Beyond T2 with three-electron density matrices: HSC⁻, (8e, 7o)

The model geometry is Cs, with these bond lengths in Å: C–S 1.57; S–H 1.86. Angle: H–S–C 122°. H is the Coulomb Hamiltonian of 8 electrons in the 7 natural orbitals of a ¹A′ CASSCF/cc-pVDZ solution, with 8 inner orbitals (7 a′, 1 a″) kept full. This finite model is defined by its integrals in double precision, and its lower bounds say nothing about the continuum.

Orbitals (Cs labels; main atomic weights):
1 (a′): σ(C–S); C 2s 75%, S 3p 17%
2 (a′): σ(C–S); C 2p 54%, S 3p 42%
3 (a″): π(C–S); S 3p 75%, C 2p 25%
4 (a′): in-plane π(C–S); C 2p 53%, S 3p 20%
5 (a′): in-plane π*(C–S); C 2p 45%, S 3p 31%
6 (a″): π*(C–S); C 2p 73%, S 3p 26%
7 (a′): σ*(C–S); S 3p 36%, C 2p 33%

The determinant Φ with occupations |2222000⟩ lies at −435.7972 hartree. E is H's lowest singlet eigenvalue, in millihartree (mEh) from there, and −E will be called the correlation energy. How much of the gap that the two-electron conditions leave do the four three-electron conditions close, and which of them matter?

Energy bounds are rounded outwards (lower ones down, upper ones up). The gaps and percentages that follow come from the printed numbers, except the last sentence's shares, which are rounded to add up to 100%.

⟨H⟩ is linear in the one- and two-electron density matrices (the moments), so its minimum under conditions that every state obeys is a lower bound, here certified in interval arithmetic. The minimizing moments are called the optimum. With annihilators a, occupations n = a†a and their total N, ⟨B†B⟩ ≥ 0 for any linear combination B of monomials aa (D), a†a† (Q) or a†a (G). For aaa (T1) or a†aa (T2), the three-electron terms cancel in ⟨B†B + BB†⟩ ≥ 0. The moments are spin-invariant, and obey the sum rules ⟨X(N − 8)⟩ = ⟨XS_z⟩ = 0 for X = 1 or a†a.

Full CI (260 ¹A′ functions) gives a state Ψ with the leading weights |2222000⟩ 0.915, |2220200⟩ 0.024, |2211110⟩ 0.016, |2202020⟩ 0.0096, |2121101⟩ 0.0078, |2112011⟩ 0.0076. Ψ proves E ≤ −101.6545 and is numerically exact, so a lower bound's gap to that is its own slack. With two-electron moments alone:
conditions | E ≥ | gap | gap over −E | seconds
DQG | −110.22 | 8.5655 | 8.4% | 0.3
DQG+T1 | −106.29 | 4.6355 | 4.6% | 0.7
DQG+T1+T2 | −102.333 | 0.6785 | 0.67% | 3.5

T1 and T2 each ask only that a sum of two squares be positive. With three-electron moments as further unknowns, each square can be held positive alone: ⟨B†B⟩ ≥ 0 for B of type aaa (D3) and a†a†a† (Q3), which add up to T1, and a†aa (E3) and a†a†a (F3), which add up to T2. The sum rules, now also with X = a†a†aa, tie the 56 electron triples to the 28 pairs. The unknowns grow from 365 to 3,903, and the new conditions are matrices of these sizes, by spatial symmetry.
operators | a′ | a″
D3, Q3, spin 1/2 | 60 | 52
D3, Q3, spin 3/2 | 15 | 20
E3, F3, spin 1/2 | 185 | 158
E3, F3, spin 3/2 | 75 | 72

Each line below adds some of them to DQG+T1+T2. An eigenvalue is the least value of a condition's mean square over B with coefficients of norm 1, and the last column has those below −10⁻⁵ of the conditions left out, at the optimum found. That optimum is uncertified. Its three-electron moments do not enter ⟨H⟩ and need not be unique, so one violated inequality can sometimes be mended at no cost, even where the whole condition cannot.
added | E ≥ | gap over −E | share of the DQG+T1+T2 gap closed | seconds | eigenvalues
D3 and Q3 | −102.333 | 0.67% | 0% | 95 | E3 −0.0087, F3 −0.0090
E3 | −101.898 | 0.24% | 64% | 70 | Q3 −0.0012, F3 −0.0016
F3 | −101.7375 | 0.082% | 88% | 78 | D3 −0.00021, Q3 −0.00002, E3 −0.00074
E3 and F3 | −101.6930 | 0.038% | 94% | 75 | Q3 −0.00001
all four | −101.6917 | 0.037% | 95% | 92 | –

With D3 and Q3, the optimum violates F3, for example on orbitals 3 [π(C–S)], 4 [in-plane π(C–S)] and 7 [σ*(C–S)]. For B = a†₃↑a†₄↑a₇↓, B†B = (1−n₃↑)(1−n₄↑)n₇↓ = n₇↓ − n₃↑n₇↓ − n₄↑n₇↓ + n₃↑n₄↑n₇↓ has the mean 0.0005 in Ψ, but −0.0003 in that optimum. T2 lets this pass, because the optimum's ⟨BB†⟩ is about 0.93, which makes up for it. Imposing this inequality alone gains next to nothing.

With E3, the optimum violates F3, for example on orbitals 1, 2 [σ(C–S)] and 3 [π(C–S)]. Take B₁ = a†₁↑a†₃↑a₂↓ and B₂ = a†₁↑a†₂↑a₃↓.
rounded mean of | Ψ | optimum
B₁†B₁ = (1−n₁↑)n₂↓(1−n₃↑) = n₂↓ − n₁↑n₂↓ − n₂↓n₃↑ + n₁↑n₂↓n₃↑ | 0.00015 | 0.00006
B₂†B₂ = (1−n₁↑)(1−n₂↑)n₃↓ | 0.00012 | 0.00006
B₁†B₂ = −(1−n₁↑)a†₂↑a†₂↓a₃↓a₃↑ | −0.00003 | −0.00024
In the last column the cross term's size exceeds the Cauchy–Schwarz limit √(0.00006×0.00006) = 0.00006. For B = B₁ + B₂, ⟨B†B⟩ = 0.00006 + 0.00006 − 2×0.00024 = −0.00036, against 0.00021 in Ψ. T2 lets this pass, because the optimum's ⟨BB†⟩ is about 0.026, which makes up for it. Imposing this 2×2 block alone gains next to nothing.

With F3, the optimum violates E3, for example on orbitals 3 [π(C–S)], 6 [π*(C–S)] and 7 [σ*(C–S)]. Take B₁ = a†₃↓a₇↑a₃↑ and B₂ = a†₆↓a₇↑a₆↑.
rounded mean of | Ψ | optimum
B₁†B₁ = n₃↑(1−n₃↓)n₇↑ = n₃↑n₇↑ − n₃↑n₃↓n₇↑ | 0.002857 | 0.002868
B₂†B₂ = n₆↑(1−n₆↓)n₇↑ | 0.001890 | 0.001785
B₁†B₂ = n₇↑a†₃↑a†₆↓a₆↑a₃↓ | −0.002274 | −0.002279
In the last column the cross term's size exceeds the Cauchy–Schwarz limit √(0.002868×0.001785) = 0.002263. For B = 3B₁ + 4B₂, ⟨B†B⟩ = 9×0.002868 + 16×0.001785 − 24×0.002279 = −0.000324, against 0.001377 in Ψ. T2 lets this pass, because the optimum's ⟨BB†⟩ is about 0.053, which makes up for it. Imposing this 2×2 block alone gives E ≥ −101.7373, closing 0.2% of the gap of that rung.

The optima can be compared with Ψ. In this selection, n with no arrow counts both spins, and S is an orbital's spin.
rounded mean of | Ψ | all four | DQG+T1+T2 | DQG
n₁ | 1.982 | 1.982 | 1.981 | 1.974
n₂ | 1.972 | 1.972 | 1.971 | 1.966
n₃ | 1.950 | 1.950 | 1.948 | 1.942
n₄ | 1.919 | 1.919 | 1.918 | 1.906
n₅ | 0.083 | 0.083 | 0.085 | 0.101
n₆ | 0.065 | 0.065 | 0.067 | 0.077
n₇ | 0.029 | 0.029 | 0.029 | 0.033
a†₅↑a†₅↓a₄↓a₄↑ | −0.155 | −0.155 | −0.156 | −0.173
a†₆↑a†₆↓a₃↓a₃↑ | −0.100 | −0.100 | −0.102 | −0.111
a†₆↑a†₆↓a₁↓a₁↑ | −0.073 | −0.073 | −0.073 | −0.089
S₃·S₆ | −0.017 | −0.017 | −0.017 | −0.014
S₄·S₅ | −0.016 | −0.016 | −0.015 | −0.014

So −101.6917 ≤ E ≤ −101.6545. The three-electron conditions divide the gap by about 0.6785/0.0372 = 18, for 26 times the run time. What is left is the sum of the certificate's squares in Ψ. In the one found, before rounding, F3 holds 69%, E3 holds 26% and Q3 holds 5%.